Low levels of the cubic soft-core Coulomb potential, bounded by tangent power laws

In the continuum in three dimensions, H = −½∇² + V(r) in atomic units, with V(r) = −1/(r³ + 8000)^(1/3). A level (n,ℓ) has n radial nodes and angular momentum ℓ. Bound (0,0), (0,1), (1,0), (0,2), (1,1), (0,3), (2,0), (1,2) and (0,4), with errors relative to each level's binding energy.

Bounds are rounded outwards (lower ones down, upper ones up). Errors and gaps come from the printed numbers.

Here V′ = r²/(8000 + r³)^(4/3) is positive, and V″ = 2r(1 − 2r³/(8000 + r³))/(8000 + r³)^(4/3). If V is a convex function of h(r), each tangent c + a h lies below V and bounds every level from below, by min–max. Concavity gives upper bounds. Any contact radius t is valid. The tables round the best t, and give the tangent's a and c, the level in the potential a h, and the bound that results. Errors are measured from the middle of the node count's intervals, in the last table.

For h = −1/r, rV″ + 2V′ = 4r²(1 − r³/(8000 + r³))/(8000 + r³)^(4/3) is positive, so V is convex in h. Then a = t⁴/(8000 + t³)^(4/3) and c = (t³/(8000 + t³) − 1)/(8000 + t³)^(1/3). The Coulomb levels give E ≥ c − 0.5a²/N², with N = n + ℓ + 1. This is best where t³V′ = t⁵/(8000 + t³)^(4/3) equals N².
level | N | t | a | c | level of a h | lower | error
(0,0) | 1 | 11.5 | 0.08667 | −0.039645 | −0.003756 | −0.0435 | 9.6%
(0,1) | 2 | 16.3 | 0.2478 | −0.02808 | −0.00768 | −0.0358 | 9.4%
(1,0) | 2 | 16.3 | 0.2478 | −0.02808 | −0.00768 | −0.0358 | 32%
(0,2) | 3 | 21 | 0.4360 | −0.01793 | −0.01056 | −0.0285 | 8.3%
(1,1) | 3 | 21 | 0.4360 | −0.01793 | −0.01056 | −0.0285 | 28%
(0,3) | 4 | 26 | 0.6064 | −0.01062 | −0.01149 | −0.0222 | 7.0%
(2,0) | 3 | 21 | 0.4360 | −0.01793 | −0.01056 | −0.0285 | 52%
(1,2) | 4 | 26 | 0.6064 | −0.01062 | −0.01149 | −0.0222 | 23%
(0,4) | 5 | 33 | 0.76492 | −0.005160 | −0.011702 | −0.01687 | 4.6%

For h = r³, rV″ − 2V′ = −4r⁵/(8000 + r³)^(7/3) is negative, so V is concave in h. Then a = 1/(3(8000 + t³)^(4/3)) and c = −(1 + t³/(3(8000 + t³)))/(8000 + t³)^(1/3). By scaling, E ≤ c + 0.5ε(2a)^(2/5), where ε is a node-count bound for −∇² + r³.
level | ε | t | a | c | level of a h | upper | error
(0,0) | 3.4506 | 14.4 | 1.3649×10⁻⁶ | −0.049059 | 0.010264 | −0.03879 | 2.3%
(0,1) | 6.1919 | 19 | 9.125×10⁻⁷ | −0.04693 | 0.01568 | −0.0312 | 4.7%
(1,0) | 9.5221 | 25 | 4.917×10⁻⁷ | −0.04253 | 0.01883 | −0.0237 | 12%
(0,2) | 9.1491 | 24 | 5.466×10⁻⁷ | −0.04334 | 0.01887 | −0.0244 | 7.3%
(1,1) | 12.759 | 31 | 2.628×10⁻⁷ | −0.03763 | 0.01964 | −0.0179 | 19%
(0,3) | 12.274 | 30 | 2.912×10⁻⁷ | −0.03843 | 0.01968 | −0.0187 | 9.9%
(2,0) | 16.37 | 40 | 1.113×10⁻⁷ | −0.03116 | 0.01787 | −0.0132 | 30%
(1,2) | 16.098 | 39 | 1.217×10⁻⁷ | −0.03180 | 0.01821 | −0.0135 | 25%
(0,4) | 15.536 | 38 | 1.3333×10⁻⁷ | −0.03246 | 0.01823 | −0.0142 | 12%

A validated node count gives the true levels. They are shown with the gap between the best bounds above, the uncertified mean radius, and the local power 1 + rV″/V′ there:
level | E between | envelope gap | ⟨r⟩ | power
(0,0) | −0.039694 and −0.039693 | 12% | 13.5 | 2.06
(0,1) | −0.03273 and −0.03272 | 14% | 18.6 | 1.22
(1,0) | −0.02705 and −0.02704 | 45% | 23.8 | 0.49
(0,2) | −0.02632 and −0.02631 | 16% | 23.8 | 0.49
(1,1) | −0.02221 and −0.02220 | 48% | 30.1 | −0.09
(0,3) | −0.02075 and −0.02074 | 17% | 29.7 | −0.06
(2,0) | −0.01874 and −0.01873 | 82% | 37.0 | −0.45
(1,2) | −0.01806 and −0.01805 | 48% | 37.0 | −0.45
(0,4) | −0.016121 and −0.016120 | 17% | 36.9 | −0.45

Of the eight steps between these levels in order of energy, the envelopes prove (0,0) < (0,1). Convexity in −1/r itself (Baumgartner–Grosse–Martin) puts (1,0) above (0,1), (1,1) above (0,2), (2,0) above (1,1) and (1,2) above (0,3), in fact by 0.0057, 0.0041, 0.0035 and 0.0027.